A two-dimensional donor near a hard wall

Let r₁ and r₂ be the distances from z = −0.75 and z = 0.75 on the axis. An electron is kept to z > 0, with ψ = 0 on the boundary and H = −½∇² − 1/r₂, in effective atomic units. Enclose E, the lowest level that is odd in y, in the continuum (y, z) plane.

Bounds are rounded outwards (lower ones down, upper ones up), as are the least and greatest ratios before they are added. Gaps come from the printed numbers.

Removing the wall gives E ≥ −2/9. Moving it up to the nucleus instead gives E ≤ −2/25.

With ξ, η = (r₁ ± r₂)/1.5 and ψ = y f(ξ)g(η), 2r₁r₂(H − ε)ψ/ψ = α(ξ) + β(η), where
  αf = (1 − ξ²)f″ − 3ξf′ − (1.125εξ² + 1.5ξ)f,
  βg = (η² − 1)g″ + 3ηg′ + (1.125εη² − 1.5η)g.
For positive f and g that vanish at the wall, min α + min β ≥ 0 proves E ≥ ε, and max α + max β ≤ 0 proves E ≤ ε, since (H − ε)ψ/ψ then has one sign (Barta). Write ε = −p²/1.125. Put t = (ξ − 1)/(ξ + 1) in f and η = 1 − t in g, with derivatives in t from now on. The form f = e^(−pξ)(ξ + 1)^σ u(t), with σ = 0.75/p − 1.5, keeps α bounded. When a quotient's numerator and denominator are expanded in t^j(1 − t)^(n − j), it is a weighted mean of the ratios of their coefficients.

At p = 0.343:
  117649αu = −(117649t − 235298t² + 117649t³)u″ − (176473.5 − 235159.428t − 102728.5t²)u′ − (162736.141799 + 95848.5t)u,
  u = 3 + t,
  α = (−664681.925397 − 215122.213799t + 6880t²)/[117649(3 + t)],
  with ratios −664681.925397/352947 ≈ −1.8832, −1544486.064593/823543 ≈ −1.8754, −872924.139196/470596 ≈ −1.8549.
  βg = −(2t − t²)g″ − (3 − 3t)g′ − (1.617649 − 1.735298t + 0.117649t²)g, and a finite β needs g″(1) = 0,
  g = (1 − t)(39 − 7t + 3t² − t³ + t⁴) = 39 − 46t + 10t² − 4t³ + 2t⁴ − t⁵,
  β = (74.911689 − 20.999835t + 42.411656t² − 60.352914t³ + 31.294106t⁴ + 1.852947t⁵ − 0.117649t⁶)/(39 − 7t + 3t² − t³ + t⁴),
  with ratios 74.911689/39 ≈ 1.9208, 428.470299/227 ≈ 1.8875, 1061.087816/553 ≈ 1.9188, 1397.52914/721 ≈ 1.9383, 1018.382285/531 ≈ 1.9179, 397.5/210 ≈ 1.8929, 69/35 ≈ 1.9714.
Since −1.884 + 1.887 > 0, E ≥ −0.10458.

At p = 0.339:
  25538αu = −(25538t − 51076t² + 25538t³)u″ − (38307 − 49319.528t − 23617t²)u′ − (36689.501502 + 22057t)u,
  u = 17 + 6t,
  α = (−853563.525534 − 299188.841012t + 9360t²)/[25538(17 + 6t)],
  with ratios −853563.525534/434146 ≈ −1.9661, −2006315.89208/1021520 ≈ −1.9640, −1143392.366546/587374 ≈ −1.9466.
  βg = −(2t − t²)g″ − (3 − 3t)g′ − (1.614921 − 1.729842t + 0.114921t²)g,
  g = (1 − t)(38 − 7t + 3t² − t³ + t⁴) = 38 − 45t + 10t² − 4t³ + 2t⁴ − t⁵,
  β = (73.633002 − 22.961557t + 42.679345t² − 60.391106t³ + 31.310474t⁴ + 1.844763t⁵ − 0.114921t⁶)/(38 − 7t + 3t² − t³ + t⁴),
  with ratios 73.633002/38 ≈ 1.9377, 418.836455/221 ≈ 1.8952, 1032.36659/538 ≈ 1.9189, 1353.370744/701 ≈ 1.9306, 981.092686/516 ≈ 1.9013, 381/204 ≈ 1.8676, 66/34 ≈ 1.9412.
Since −1.946 + 1.942 < 0, E ≤ −0.10215.

Polynomials fitted to flatten α and β do better, and are checked exactly. Numerical solutions guide the fits and each ε. The ranges are taken at ε ≈ E, and gaps are relative to the free level's binding 2/9.
degree | range of α | range of β | lower | upper | relative gap | seconds
2 | 2.1e-4 | 1.6 | −0.122 | −0.074 | 0.22 | 0.2
3 | 1.6e-5 | 0.34 | −0.107 | −0.096 | 0.050 | 0.2
4 | 2.4e-6 | 0.10 | −0.1048 | −0.1017 | 0.014 | 0.1
6 | 7.6e-8 | 0.0044 | −0.10335 | −0.10322 | 5.9e-4 | 0.2
8 | 4.5e-9 | 1.8e-4 | −0.1032868 | −0.1032816 | 2.3e-5 | 0.2
11 | 1.1e-10 | 1.3e-6 | −0.103284262 | −0.103284223 | 1.8e-7 | 0.2
α and β approach the separation constants −1.915 and 1.915 (uncertified).

Varying the nucleus's z:
nucleus's z | lower | upper
0.525 | −0.09450 | −0.09449
0.675 | −0.10015 | −0.10014
0.75 | −0.10329 | −0.10328
1.05 | −0.11793 | −0.11792